Counting the levels of LiHe⁴⁺ under −8/9 at R = 12

An electron in ℝ³ has H = −½Δ − 3/r_A − 2/r_B in atomic units, with A and B fixed 12 apart. How many states, not counting spin, lie below E = −8/9?

Intervals for energies are rounded outwards (lower ends down, upper ends up). The percentage comes from the printed numbers.

The united atom, of charge 5, has n < 15/4 there, or 1 + 4 + 9 = 14 states. Separate atoms, each shifted by the other charge over R, have 1 + 4 = 5 on A under −13/18 and 1 on B under −23/36. The classical phase space holds 7.06. None of this is a proof.

With ξ = (r_A+r_B)/12, η = (r_B−r_A)/12 and axial angular momentum ±m, 2r_Ar_B(H + 8/9) splits into
X = −∂(ξ²−1)∂ + m²/(ξ²−1) + 64(ξ²−1) − 60ξ and Y = −∂(1−η²)∂ + m²/(1−η²) + 64(1−η²) − 12η.
Its positive prefactor keeps the number of negative directions, so each pair of eigenvalues with αᵢ + βⱼ < 0 is one level under −8/9, whose united-atom name has l = j+m and n = i+l+1. On Laguerre and Legendre series X and Y are diagonal plus squares. Dropping all squares gives αᵢ ≥ 16(2i+m+1) − m²/4 − 70.3125 and βⱼ ≥ l(l+1) − 12. Keeping the squares among the first N and L coefficients raises these floors, and setting the other coefficients to zero gives ceilings. That brackets the number of levels at each m:
N | L | m=0 | m=1 | m≥2 | states | time
0 | 0 | 0–16 | 0–9 | 0–6 | 0–46 | 1 ms
2 | 3 | 3–12 | 1–6 | 0–3 | 5–30 | 4 ms
3 | 5 | 4–9 | 1–3 | 0 | 6–15 | 4 ms
4 | 7 | 4–6 | 1 | 0 | 6–8 | 4 ms
5 | 9 | 4 | 1 | 0 | 6 | 4 ms

Here are the eigenvalues, each certified to a unit in its last place, and the last β with which each α has a negative sum. All of them grow with m, so the first empty m ends the list.
m = 0: α = −47.0, −18.4, 14.5, …; β = 3.7, 26.1, 33.0, 51.4, …. −47.0 pairs up to 33.0 (1sσ to 3dσ); −18.4 pairs up to 3.7 (2sσ).
m = 1: α = −33.8, −2.9, …; β = 19.5, 40.1, …. −33.8 pairs up to 19.5 (2pπ).
m = 2: α = −20.4, …; β = 35.2, …. No sum is negative.
That makes exactly 4 + 2×(1) = 6 states.

Compared with the united atom, 3sσ, 3pσ, 3pπ, 3dπ and 3dδ have risen above −8/9. The last level in is 2sσ, in [−1.279, −1.278], and the first out is 4fσ, in [−0.791, −0.790]. Phase space was 18% too high.

At R = 6, X's last terms become 16(ξ²−1) − 30ξ, and Y's 16(1−η²) − 6η.
m = 0: α = −25.3, −12.4, 4.7, …; β = 1.7, 11.9, 14.7, 21.1, 28.5, …. −25.3 pairs up to 21.1 (1sσ to 4fσ); −12.4 pairs up to 11.9 (2sσ, 3pσ).
m = 1: α = −20.1, −4.8, …; β = 9.4, 17.0, 21.1, …. −20.1 pairs up to 17.0 (2pπ, 3dπ).
m = 2: α = −14.6, …; β = 17.1, …. No sum is negative.
That makes exactly 6 + 2×(2) = 10 states. From R = 12, the list gains 3dπ, 3pσ and 4fσ.

At R = 24, X's last terms become 256(ξ²−1) − 120ξ, and Y's 256(1−η²) − 24η.
m = 0: α = −90.9, −30.3, 34.4, …; β = 7.7, 54.2, 69.1, 112.2, …. −90.9 pairs up to 69.1 (1sσ to 3dσ); −30.3 pairs up to 7.7 (2sσ).
m = 1: α = −61.7, 1.0, …; β = 39.5, 84.3, …. −61.7 pairs up to 39.5 (2pπ).
m = 2: α = −32.3, …; β = 71.2, …. No sum is negative.
That makes exactly 4 + 2×(1) = 6 states.